Delsarte–Yudin and Cohn–Woo three-point bounds for 59 particles on the sphere S⁶ with the Riesz repulsion 1/√r

N = 59 classical particles lie on the unit sphere in ℝ⁷, and r is the chord between two. The energy E sums 1/√r over all 1711 pairs, and E₀ is its minimum.

Bounds are rounded outwards (lower ones down, upper ones up). The percentages that pairs and triples leave or close come from the printed bounds, and shares of the slack are rounded so that they add up.

With t = x·y = 1 − r²/2, a pair has f(t) = 1/(2 − 2t)^(1/4). The zonal polynomials of S⁶ are P₁ = t, P₂ = (7t² − 1)/6, P₃ = (3t³ − t)/2, P₄ = (33t⁴ − 18t² + 1)/16, P₅ = (143t⁵ − 110t³ + 15t)/48, P₆ = (143t⁶ − 143t⁴ + 33t² − 1)/32, … By the addition theorem, each structure factor S_k = 1 + (2/59) Σ_pairs P_k(t) is a sum of squares. For h = Σ c_k P_k,
E = 1740.5 c₀ − 29.5 h(1) + Σ_pairs (f − h) + 29.5 Σ_(k≥1) c_k S_k,
so E₀ ≥ 1740.5 c₀ − 29.5 h(1) if h ≤ f and c₁, c₂, … ≥ 0.

Where should h touch f? The uniform moments are ⟨t^j⟩ = 0, 1/7, 0, 1/21, 0, 5/231, … If S₁ to S_m vanished, a particle's 58 partners would have Σ t^j = 59⟨t^j⟩ − 1 = −1, 52/7, −1, 38/21, −1, 64/231, … up to j = m. Rule m, the Gauss or Radau quadrature for these sums, puts w partners at each root t of a polynomial. As f's derivatives are nonnegative, its Hermite interpolant there is an h ≤ f. Each has c_k ≥ 0, and proves E₀ ≥ 29.5 Σ w f. The last column is the rule's own 1 + Σ w P_(m+1)(t), which no real configuration can make negative. All entries are calculated from the unrounded t and w.
m | polynomial | t (w) | f(t) | lower bound | S_(m+1)
1 | 58t + 1 | −0.017 (58) | 0.8373 | 1432.6 | −8.6
2 | (t + 1)(133t − 15) | −1 (6.78), 0.113 (51.22) | 0.7071, 0.8664 | 1450.6 | −8.6
3 | 119t² + 14t − 15 | −0.419 (25.65), 0.301 (32.35) | 0.7705, 0.9197 | 1460.68 | −1.6
4 | (t + 1)(135t² − 2t − 15) | −1 (1.11), −0.326 (28.92), 0.341 (27.97) | 0.7071, 0.7836, 0.9332 | 1461.745 | −0.25
5 | 72t³ + 63t² − 10t − 7 | −0.910 (1.68), −0.310 (28.86), 0.345 (27.46) | 0.7153, 0.7861, 0.9347 | 1461.808 | 3.4
At m = 6, the rule has a root outside (−1, 1). Rule 5 has S₇ = 0.94, S₈ = 0.058, S₉ = 0.79, S₁₀ = 1.4, S₁₁ = 1.1, and nothing negative up to k = 20, so by duality those degrees add nothing.

For an explicit h of degree 5, round the nodes to −0.9, −0.9, −0.3, −0.3, 0.35, 0.35 (doubled where h is tangent). Calculated unrounded and shown to 6 decimals, f's divided differences are
order 0: 0.716233, 0.716233, 0.787511, 0.787511, 0.936514, 0.936514
order 1: 0.094241, 0.118797, 0.151444, 0.229235, 0.360198
order 2: 0.040927, 0.054412, 0.119678, 0.201481
order 3: 0.022474, 0.052213, 0.125851
order 4: 0.023791, 0.058911
order 5: 0.028096
h = 0.716233 + 0.094241(t + 0.9) + 0.040927(t + 0.9)² + 0.022474(t + 0.9)²(t + 0.3) + 0.023791(t + 0.9)²(t + 0.3)² + 0.028096(t + 0.9)²(t + 0.3)²(t − 0.35)
= 0.840679 + 0.209343t + 0.133965t² + 0.111602t³ + 0.081388t⁴ + 0.028096t⁵
= 0.863693 + 0.2508 P₁ + 0.152878 P₂ + 0.088809 P₃ + 0.039461 P₄ + 0.009431 P₅.
Here f − h = (t + 0.9)²(t + 0.3)²(t − 0.35)² f⁽⁶⁾(ξ)/720 ≥ 0, h(1) = 1.405072 and E₀ ≥ 1461.80.

Could real particles follow rule 5? Call its shells A, B, C. The polynomials ℓ_a = Σ ℓ_ak P_k that are 1 on shell a and 0 on the others are 0.0478 − 0.0468 P₁ + 1.1371 P₂, 0.4352 − 1.438 P₁ − 2.1803 P₂, 0.517 + 1.4848 P₁ + 1.0433 P₂. Sums of their products would be uniform averages, so a pair in shell c, at t, would carry 59 Σ ℓ_ak ℓ_bk P_k(t)/n_k − ℓ_a(1)δ_bc − ℓ_b(1)δ_ac triangles with the other sides a and b, where n_k = 1, 7, 27 counts harmonics. The table uses the unrounded t and ℓ, and takes each triangle on one of its sides.
ab on c | Gram determinant | count
AA on A | −2.994 | 0.102
AB on A | −1.266 | −0.439
AC on A | −0.205 | 1.02
BB on A | −0.195 | 3.62
BC on A | 0.151 | 25.68
CC on A | −0.283 | 0.756
BB on B | 0.653 | 11.575
BC on B | 0.755 | 16.075
CC on B | 0.592 | 9.883
CC on C | 0.725 | 16.02
The count is negative for AB on A. The count is positive, although a negative determinant forbids the triangle, for AA on A, AC on A, BB on A and CC on A.

For three distinct particles x, y, z let u = x·y, v = x·z, p = y·z − uv and q = (1 − u²)(1 − v²). The zonal polynomials of the azimuths about x become Q₀ = 1, Q₁ = p, Q₂ = (6p² − q)/5, Q₃ = (8p³ − 3pq)/5, Q₄ = (80p⁴ − 48p²q + 3q²)/35, Q₅ = (24p⁵ − 20p³q + 3pq²)/7, … Averaged over triples, M_k[i, j] = 57⟨u^i v^j Q_k⟩ + ⟨u^(i+j) (1 − u²)^k⟩ is positive semidefinite, by the same addition theorem, and the Gram determinant requires q ≥ p². A semidefinite program adds this up to total degree D, and interval arithmetic verifies its bound.
D | moments | nearest shells t (w) with w > 0.06, uncertified | lower bound | seconds
10 | 66 | −1 (0.8), −0.92 (0.3), −0.39 (16), −0.21 (14), 0.35 (26.9) | 1461.834 | 0.8
12 | 101 | …, −0.94 (0.3), −0.4 (13.4), −0.25 (15.6), 0.13 (2.1), 0.35 (25.8) | 1461.851 | 2.1
14 | 146 | …, −0.48 (2.6), −0.33 (22.9), −0.11 (4.1), 0.25 (4.4), 0.36 (22.8) | 1461.859 | 7.5
16 | 203 | …, −0.36 (23.8), −0.16 (4.2), 0.01 (2.4), 0.32 (16.2), 0.38 (10.4) | 1461.8648 | 27

The best of 1000 numerical descents has, numerically, 13 kinds of site, with t from −1 to 0.554. Its verified energy gives 1461.8648 ≤ E₀ ≤ 1461.9618. Random positions average 1481.93, so the correlation energy (the amount that the upper bound saves) is 19.97. Pairs alone leave 0.77% of the correlation energy. Triples close 16.9% of that at D = 10, 28.0% at D = 12, 33.2% at D = 14 and 36.9% at D = 16, leaving 0.49%.

At D = 12 the gain over pairs (uncertified) falls to 86% without M₀, 48% without M₁, 52% without M₂ and 72% without M₃. It stays above 95% without any one of q ≥ p², M₄ and M₅. These tests don't cover the other constraints. At D = 16, S₁ to S₇ are 0, 0.00013, 0, 0.0011, 0.015, 3.6, 0.11 in the relaxed optimum (where 0 means under 10⁻⁴) and 2.7×10⁻⁸, 0.00033, 0.0028, 0.037, 0.040, 3.6, 0.080 in the trial. On the trial, the certificate's slack comes from penalized triangles (27%), M₂ (24%), M₃ (22%), M₄ (16%), M₁ (6%) and smaller terms (5%). No pair's slack can exceed the gap, so interval bounds on it show that a ground state has every r ≥ 0.32.